One electron on the bare nuclei of C₂H₅NO (SMILES NC1CO1)

The 9 nuclei of C₂H₅NO are fixed by this idealized Z-matrix, in bohr and degrees:
N1
C2 N1 2.75
C3 C2 2.85 N1 121
O4 C3 2.7 C2 58 N1 −100
H5 N1 1.95 C2 109 C3 40
H6 N1 1.95 C2 109 C3 155
H7 C2 2.05 N1 116 H5 −170
H8 C3 2.05 C2 118 O4 −105
H9 C3 2.05 C2 119 O4 105
One nonrelativistic electron in ℝ³ has H = −½Δ − Σ Zᵢ/rᵢ in atomic units. We enclose the deepest levels of this ion, C₂H₅NO³¹⁺.

Bounds are rounded outwards (lower ones down, upper ones up). Percentages come from the printed numbers.

Near a nucleus Z, the other 8 attract by Φ + U₁ + U₂ + …, where the multipole Uₗ has the angular mean square (Mₗrˡ)²/(2l+1), so M₁ is the field. Its 1s level should be near e = −Z²/2 − Φ. Distances are shown rounded, but all sums use them unrounded.
N1: Φ = 6/2.75 + 6/4.87 + 8/4.55 + 2×1/1.95 + 1/4.09 + 1/6.63 + 1/5.29 ≈ 6.781, so e ≈ −31.281. The fields, 0.79 from C2, 0.39 from O4, 0.26 from H5, 0.26 from H6 and 4 more, combine to M₁ = 1.35; M₂ = 0.315 and M₃ = 0.196.
C2: Φ = 7/2.75 + 6/2.85 + 8/2.69 + 2×1/3.85 + 1/2.05 + 1/4.22 + 1/4.24 ≈ 9.100, so e ≈ −27.100. The fields, 1.1 from O4, 0.93 from N1, 0.74 from C3, 0.24 from H7 and 4 more, combine to M₁ = 1.26; M₂ = 0.469 and M₃ = 0.289.
C3: Φ = 7/4.87 + 6/2.85 + 8/2.7 + 1/5.10 + 1/6.41 + 1/4.18 + 2×1/2.05 ≈ 8.071, so e ≈ −26.071. The fields, 1.1 from O4, 0.74 from C2, 0.29 from N1, 0.24 from H8 and 4 more, combine to M₁ = 1.66; M₂ = 0.441 and M₃ = 0.227.
O4: Φ = 7/4.55 + 6/2.69 + 6/2.7 + 1/4.60 + 1/5.41 + 1/4.11 + 1/4.05 + 1/4.06 ≈ 7.126, so e ≈ −39.126. The fields, 0.83 from C2, 0.82 from C3, 0.34 from N1, 0.061 from H8 and 4 more, combine to M₁ = 1.78; M₂ = 0.403 and M₃ = 0.120.

Cutting space into disjoint balls and their exterior, with Neumann conditions, lowers every level. For a nucleus alone in a ball of radius d, the slopes of hydrogen's regular s and p solutions at Zd give floors, in units of Z²: O (d = 1) has its first two levels above −0.501×64 and −0.159×64; N (d = 0.8) has its first two levels above −0.503×49 and −0.181×49; C (d = 0.9) has its first two levels above −0.504×36 and −0.183×36; H (d = 0.6) has no level under −2.557. In O4's ball the others attract by at most Σ Z/(distance − 1) ≈ 7/3.55 + 6/1.69 + 6/1.7 + 1/3.60 + 1/4.41 + 1/3.11 + 1/3.05 + 1/3.06, which rounds up to 10.6. The exterior's potential is harmonic, so it is lowest on some ball's surface. For each ball, here are that attraction, the floors under its first two levels, and the floor under the potential on its surface.
ball | others | first | second | surface
N1 | 9.2 | −33.9 | −18.1 | −18.0
C2 | 13.5 | −31.7 | −20.1 | −20.2
C3 | 11.8 | −30.0 | −18.4 | −18.5
O4 | 10.6 | −42.7 | −20.8 | −18.6
H5 (the worst H) | 11.4 | −14.0 | – | −13.1
So at most 4 levels lie under ρ = −20.8, set by O4's second level, and the ground energy is at least −42.7, against −512 for the united atom.

With that count, Temple's lower bound lies about σ²/(−20.8 − e) under the energy of a trial function with variance σ². A plain 1s has σ² ≈ M₁²/Z² + 9M₂²/2Z⁴ + 45M₃²/Z⁶. The factor 1 + Σ Uₗ(1/(lZ²) + r/((l+1)Z)), over l ≤ L, cancels those multipoles and gains about 9M₁²/4Z⁴ + 15M₂²/2Z⁶ + 525M₃²/8Z⁸.
N1: σ² ≈ 1.35²/49 + 0.315²/534 + 0.196²/2614 ≈ 0.037, and with every remainder bounded it is at most 0.038, costing 0.038/10.5 = 0.0036. Polarizing gains 0.0017 + 6.3×10⁻⁶ + 4.4×10⁻⁷, and leaves σ² ≤ 0.00030, 4.6×10⁻⁵, 2.7×10⁻⁵ for L = 1, 2, 3.
C2: σ² ≈ 1.26²/36 + 0.469²/288 + 0.289²/1037 ≈ 0.045, and with every remainder bounded it is at most 0.046, costing 0.046/6.30 = 0.0073. Polarizing gains 0.0028 + 3.5×10⁻⁵ + 3.3×10⁻⁶, and leaves σ² ≤ 0.0011, 0.00019, 8.2×10⁻⁵ for L = 1, 2, 3.
C3: σ² ≈ 1.66²/36 + 0.441²/288 + 0.227²/1037 ≈ 0.077, and with every remainder bounded it is at most 0.078, costing 0.078/5.27 = 0.015. Polarizing gains 0.0048 + 3.1×10⁻⁵ + 2.0×10⁻⁶, and leaves σ² ≤ 0.0015, 0.00030, 0.00023 for L = 1, 2, 3.
O4: σ² ≈ 1.78²/64 + 0.403²/910 + 0.120²/5825 ≈ 0.050, and with every remainder bounded it is at most 0.050, costing 0.050/18.3 = 0.0027. Polarizing gains 0.0017 + 4.6×10⁻⁶ + 5.6×10⁻⁸, and leaves σ² ≤ 0.00028, 2.7×10⁻⁵, 2.4×10⁻⁵ for L = 1, 2, 3.

Lehmann's method treats the 4 functions together: if (H−λ)(H−ρ) is negative on the span of m of them, m levels lie between λ and ρ. Terms between sites are bounded by Cauchy–Schwarz. This and Ritz's upper bounds take 0.4 s of interval arithmetic. The table has each level's enclosure without polarization, its widths before rounding as L grows, and the best enclosure.
level | near | L=0 | widths at L=1, 2, 3 | best | width/Φ
1 | O4 | [−39.1292, −39.1264] | 2×10⁻⁵, 1×10⁻⁶, 1×10⁻⁶ | [−39.128157, −39.128155] | 3×10⁻⁵%
2 | N1 | [−31.2843, −31.2806] | 3×10⁻⁵, 4×10⁻⁶, 2×10⁻⁶ | [−31.282359, −31.282356] | 4×10⁻⁵%
3 | C2 | [−27.1071, −27.0998] | 0.0002, 3×10⁻⁵, 1×10⁻⁵ | [−27.10265, −27.10262] | 0.0003%
4 | C3 | [−26.086, −26.071] | 0.0003, 5×10⁻⁵, 4×10⁻⁵ | [−26.07610, −26.07605] | 0.0006%

The C levels spread over at least 1.02, from C2 up to C3. To more digits C3's e is in [−26.0711974, −26.0711973], so level 4 lies between 0.00485 and 0.00491 below it. The balls' −42.7 was 9.1% too low.